Ground state of a quantum graph with two independent loops and nine Dirichlet ends

The wires are AB, AD, BC, BE, DF, DG, EH, FL, GK, HI, HK, IJ, JL, AO, BO, EO, FO, GO, IO, JO, KO, LO of length 1. On each, the Hamiltonian is −d²/dx². At an end marked O, ψ = 0. At the vertices A to L, ψ is continuous and its outgoing slopes add up to zero. Bound the lowest level λ₁.

Bounds are rounded outwards (lower ones down, upper ones up), and the tabulated energies are rounded up. Gaps come from the printed bounds.

The total length is 22, and cutting BC would isolate a part from O, so rearrangement onto an interval with one free end gives λ₁ ≥ π²/1936 ≥ 0.00509.

The torsion function w solves −w″ = 1. Its vertex values, named after the vertices, obey Σ(own − neighbour's)/ℓ = Σℓ/2, summed over a vertex's wires, of lengths ℓ:

6A − 2B − 2D = 3
−A + 4B − C − E = 2
−2B + 2C = 1
−2A + 6D − 2F − 2G = 3
−2B + 6E − 2H = 3
−2D + 6F − 2L = 3
−2D + 6G − 2K = 3
−2E + 6H − 2I − 2K = 3
−2H + 6I − 2J = 3
−2I + 6J − 2L = 3
−2G − 2H + 6K = 3
−2F − 2J + 6L = 3

So (A, B, C, D, E, F, G, H, I, J, K, L) = (483, 517, 634, 581, 483, 443, 466, 581, 443, 397, 466, 397)/234.

wire | ℓ | w, with x from the first end | maximum | ∫w | ∫w²
AB | 1 | 161/78 + 151x/234 − x²/2 | 2.272 at x = 151/234 | 2.2201 | 4.9319
AD | 1 | 161/78 + 215x/234 − x²/2 | 2.486 at x = 215/234 | 2.3568 | 5.5707
BC | 1 | 517/234 + x − x²/2 | 2.7094 at C | 2.5427 | 6.4877
BE | 1 | 517/234 + 83x/234 − x²/2 | 2.272 at x = 83/234 | 2.2201 | 4.9319
DF | 1 | 581/234 − 7x/78 − x²/2 | 2.483 at D | 2.2714 | 5.1895
DG | 1 | 581/234 + x/117 − x²/2 | 2.483 at x = 1/117 | 2.3205 | 5.4063
EH | 1 | 161/78 + 215x/234 − x²/2 | 2.486 at x = 215/234 | 2.3568 | 5.5707
FL | 1 | 443/234 + 71x/234 − x²/2 | 1.939 at x = 71/234 | 1.8782 | 3.5323
GK | 1 | 233/117 + x/2 − x²/2 | 2.116 at x = 1/2 | 2.0748 | 4.3061
HI | 1 | 581/234 − 7x/78 − x²/2 | 2.483 at H | 2.2714 | 5.1895
HK | 1 | 581/234 + x/117 − x²/2 | 2.483 at x = 1/117 | 2.3205 | 5.4063
IJ | 1 | 443/234 + 71x/234 − x²/2 | 1.939 at x = 71/234 | 1.8782 | 3.5323
JL | 1 | 397/234 + x/2 − x²/2 | 1.822 at x = 1/2 | 1.7799 | 3.1695
AO | 1 | 161/78 − 61x/39 − x²/2 | 2.064 at A | 29/26 | 1.6005
BO | 1 | 517/234 − 200x/117 − x²/2 | 2.209 at B | 1.1880 | 1.8196
EO | 1 | 161/78 − 61x/39 − x²/2 | 2.064 at E | 29/26 | 1.6005
FO | 1 | 443/234 − 163x/117 − x²/2 | 1.893 at F | 1.0299 | 1.3608
GO | 1 | 233/117 − 349x/234 − x²/2 | 1.991 at G | 1.0791 | 1.4962
IO | 1 | 443/234 − 163x/117 − x²/2 | 1.893 at I | 1.0299 | 1.3608
JO | 1 | 397/234 − 140x/117 − x²/2 | 1.697 at J | 0.9316 | 1.1092
KO | 1 | 233/117 − 349x/234 − x²/2 | 1.991 at K | 1.0791 | 1.4962
LO | 1 | 397/234 − 140x/117 − x²/2 | 1.697 at L | 0.9316 | 1.1092

For a positive function, the least value of −w″/w is a lower bound (Barta), so λ₁ ≥ 1/max w ≥ 0.3690. As a trial state, w gives λ₁ ≤ ∫w/∫w² ≈ 37.991/76.178, at most 0.4988.

Grounding one more vertex (ψ = 0 there) gives a lowest level of at most λ₂. The new torsion function peaks at 2.274 for A, 2.090 for B, 2.327 for C, 2.318 for D, 2.274 for E, 2.569 for F, 2.526 for G, 2.318 for H, 2.569 for I, 2.645 for J, 2.526 for K and 2.645 for L. With B grounded it has A = 63/53, C = 1/2, D = 219/106, E = 63/53, F = 183/106, G = 189/106, H = 219/106, I = 183/106, J = 171/106, K = 189/106, L = 171/106 and peaks on DG and on HK, so Barta gives λ₂ ≥ 0.478.

With more digits, the energy of w is 37.9915/76.1777 ≈ 0.49872, and its variance is 22/76.1777 − 0.49872² ≈ 0.04008. Temple's inequality needs λ₂ above that energy, so 0.478 is of no use with w. Each further step solves −v″ = w and replaces w by v. The table gives its energy and variance, and Temple's bound both with λ₂ ≥ 0.478 and with λ₂ ≥ 0.853, which an exact count of levels proves.

step | upper | variance | lower, with 0.478 | with 0.853 | smaller gap/upper | time so far
1 | 0.4988 | 0.04008 | no bound | 0.3856 | 23% | <1 ms
2 | 0.4913 | 0.00081 | no bound | 0.4890 | 0.47% | 3 ms
3 | 0.49008 | 0.00020 | no bound | 0.48952 | 0.11% | 6 ms
4 | 0.489731 | 6.0×10⁻⁵ | no bound | 0.48956 | 0.035% | 9 ms